Lehmann's bounds on two ¹A₁ levels of He₃H⁵⁺ (60° rhombus, R = 1.25 bohr)

Two electrons move in the continuum around fixed nuclei: He(1), He(2), H and He(3) go round a rhombus of side R, whose angle at He(1) is 60°, where R = 1.25. In atomic units Ĥ = h₁ + h₂ + 1/r₁₂, with h = −∇²/2 − 2/r_He(1) − 2/r_He(2) − 1/r_H − 2/r_He(3). Energies omit the nuclear repulsion, 2·2/1.25 + 3·4/1.25 + 2/2.165 ≈ 13.724. The point group is C2v, with He(1) at (0, 0, 0.93), He(2) at (0, 0.63, −0.15), H at (0, 0, −1.24) and He(3) at (0, −0.63, −0.15). In the sector ¹A₁ (totally symmetric), the levels are E₀ ≤ E₁ ≤ …, with each multiplet counted once. Enclose the lowest few together.

Energy bounds are rounded outwards (lower ones and ρ down, upper ones up), and certified gaps are rounded up. The height above E₀ and its percentage come from the printed bounds.

The states of h below −1.26 are counted by the eigenvalues above 1 of its Birman–Schwinger kernel. Expanding that in 2024 Sturmians, with a bound on the rest, shows that eigenvalue number 29 is at most 0.965, so there are only 28: 12×a₁ + 7×b₂ + 6×b₁ + 3×a₂. Gaussian orbitals |i⟩ approximate those, and 2×b₁ + 4×a₁ + 2×b₂ + a₂ more allow for correlation. Bounds on their residuals prove h ≥ Σ eᵢ|i⟩⟨i| − 1.26(1 − P), where P projects on all 37. These are the main ones used below, with their radius about the centre of charge, their mean inverse distance from each kind of centre (which shows where they sit) and their e:

orbital | √⟨r²⟩ | ⟨1/r_He(1)⟩ | ⟨1/r_He(2)⟩ | ⟨1/r_H⟩ | e
1a₁ | 0.839 | 1.19 | 1.42 | 0.77 | −6.699
1b₂ | 1.02 | 0.78 | 1.57 | 0.73 | −5.010
2a₁ | 1.14 | 1.79 | 0.95 | 0.77 | −4.994
3a₁ | 1.5 | 0.74 | 0.85 | 1.35 | −3.412
4a₁ | 1.8 | 0.68 | 0.71 | 0.55 | −2.855
5a₁ | 1.8 | 0.61 | 0.66 | 0.53 | −2.388

Without repulsion a configuration has its bare energy, the sum of its e. A state with an electron outside P is only known to lie above −6.699 − 1.26 = −7.959, a ceiling on every bound from these orbitals. Bazley's projection restores part of the repulsion: by Cauchy–Schwarz, 1/r₁₂ is at least the operator that is (Q r₁₂ Q)⁻¹ on a set Q of configurations and 0 elsewhere, so that replacement lowers every level.

Alone in Q, a configuration is lifted by 1/⟨r₁₂⟩, which is less than its true ⟨1/r₁₂⟩, while the others stay at their bare energies. The lowest few are:

sector | configuration | bare | ⟨r₁₂⟩ | bare + 1/⟨r₁₂⟩ | ⟨1/r₁₂⟩
¹A₁ | (1a₁)² | −6.699 − 6.699 = −13.398 | 1.085 | −12.48 | 1.19
¹A₁ | 1a₁ 2a₁ | −6.699 − 4.994 = −11.693 | 1.088 | −10.77 | 1.21
¹A₁ | 1a₁ 3a₁ | −6.699 − 3.412 = −10.111 | 1.619 | −9.49 | 0.840
¹A₁ | (1b₂)² | −5.010 − 5.010 = −10.020 | 1.292 | −9.25 | 1.10
¹A₁ | (2a₁)² | −4.994 − 4.994 = −9.988 | 1.357 | −9.25 | 1.07
¹A₁ | 1a₁ 4a₁ | −6.699 − 2.855 = −9.554 | 1.835 | −9.01 | 0.742
¹A₁ | 1a₁ 5a₁ | −6.699 − 2.388 = −9.087 | 1.887 | −8.56 | 0.660

That projection supplies a ρ ≤ Eₙ. Take the lowest n Ritz functions ψ of K correlated Gaussians, with upper bounds λ and residuals r = (Ĥ − λ)ψ. If their matrix of (Ĥ − x)(Ĥ − ρ) has k negative eigenvalues, then at least k levels lie between x and ρ, so Eₙ₋ₖ > x. That is Lehmann's bound. Even with half its kinetic energy, h is certified to stay above −8.8. So with T the electrons' kinetic energy and any s > 0, Ĥ + c ≥ (T + s)/2 for c = 17.6 + s/2. Dividing the product by Ĥ + c gives a weighted bound, in which (ρ + c)μ takes the place of ‖r‖² when x is near λ, for a certified μ ≥ 2⟨r|(T + s)⁻¹|r⟩. For comparison, "one by one" estimates the gap from applying that to single functions from the top down, each taking as its ρ the better of the result for the level above and Bazley's bound on it.

¹A₁ has 16·17/2 (a₁⊗a₁) + 9·10/2 (b₂⊗b₂) + 8·9/2 (b₁⊗b₁) + 4·5/2 (a₂⊗a₂) = 227 configurations. With Q made from the lowest orbitals:

orbitals | size of Q | E₀ ≥ | E₁ ≥ | E₂ ≥
1 | 1 | −12.477 | −11.693 | −10.111
2 | 2 | −12.451 | −11.693 | −10.111
3 | 4 | −12.429 | −10.762 | −10.111
4 | 5 | −12.424 | −10.762 | −10.111
6 | 12 | −12.395 | −10.745 | −9.504
9 | 21 | −12.394 | −10.732 | −9.503
13 | 34 | −12.385 | −10.712 | −9.499
28 | 133 | −12.376 | −10.697 | −9.483
32 | 182 | −12.347 | −10.679 | −9.462
37 | 227 | −12.337 | −10.661 | −9.460

Take n = 2, ρ = −9.46, s = 5 and c = 20.1. In brackets is each Ritz value's gap to its weighted lower bound, with both rounded outwards:

K | λ₀ | λ₁ | seconds
8 | −12.224 (0.410) | −10.484 (1.479) | 0.7
16 | −12.263 (0.166) | −10.551 (0.573) | 1.4
32 | −12.281 (0.045) | −10.577 (0.150) | 2.8
64 | −12.2852 (0.0085) | −10.584 (0.030) | 8.4
128 | −12.2860 (0.0013) | −10.5855 (0.0041) | 28
256 | −12.28620 (0.00016) | −10.58573 (0.00054) | 97

At K = 256, the certified gaps compare with the estimates from the matrix's diagonal alone:

level | ‖r‖²/(ρ − λ) | unweighted gap | μ(ρ + c)/(ρ − λ) | weighted gap | one by one
E₀ | 0.216/2.82620 ≈ 0.076 | 0.077 | 3.87×10⁻⁵·10.64/2.82620 ≈ 0.00015 | 0.00016 | 0.00022
E₁ | 0.293/1.12573 ≈ 0.26 | 0.27 | 5.65×10⁻⁵·10.64/1.12573 ≈ 0.00053 | 0.00054 | 0.00053

level | leading configurations (uncertified) | best enclosure | height above E₀
E₀ | (1a₁)² 98% | [−12.28636, −12.28620] | —
E₁ | 1a₁ 2a₁ 96% | [−10.58627, −10.58573] | [1.69993, 1.70063] (±0.021%)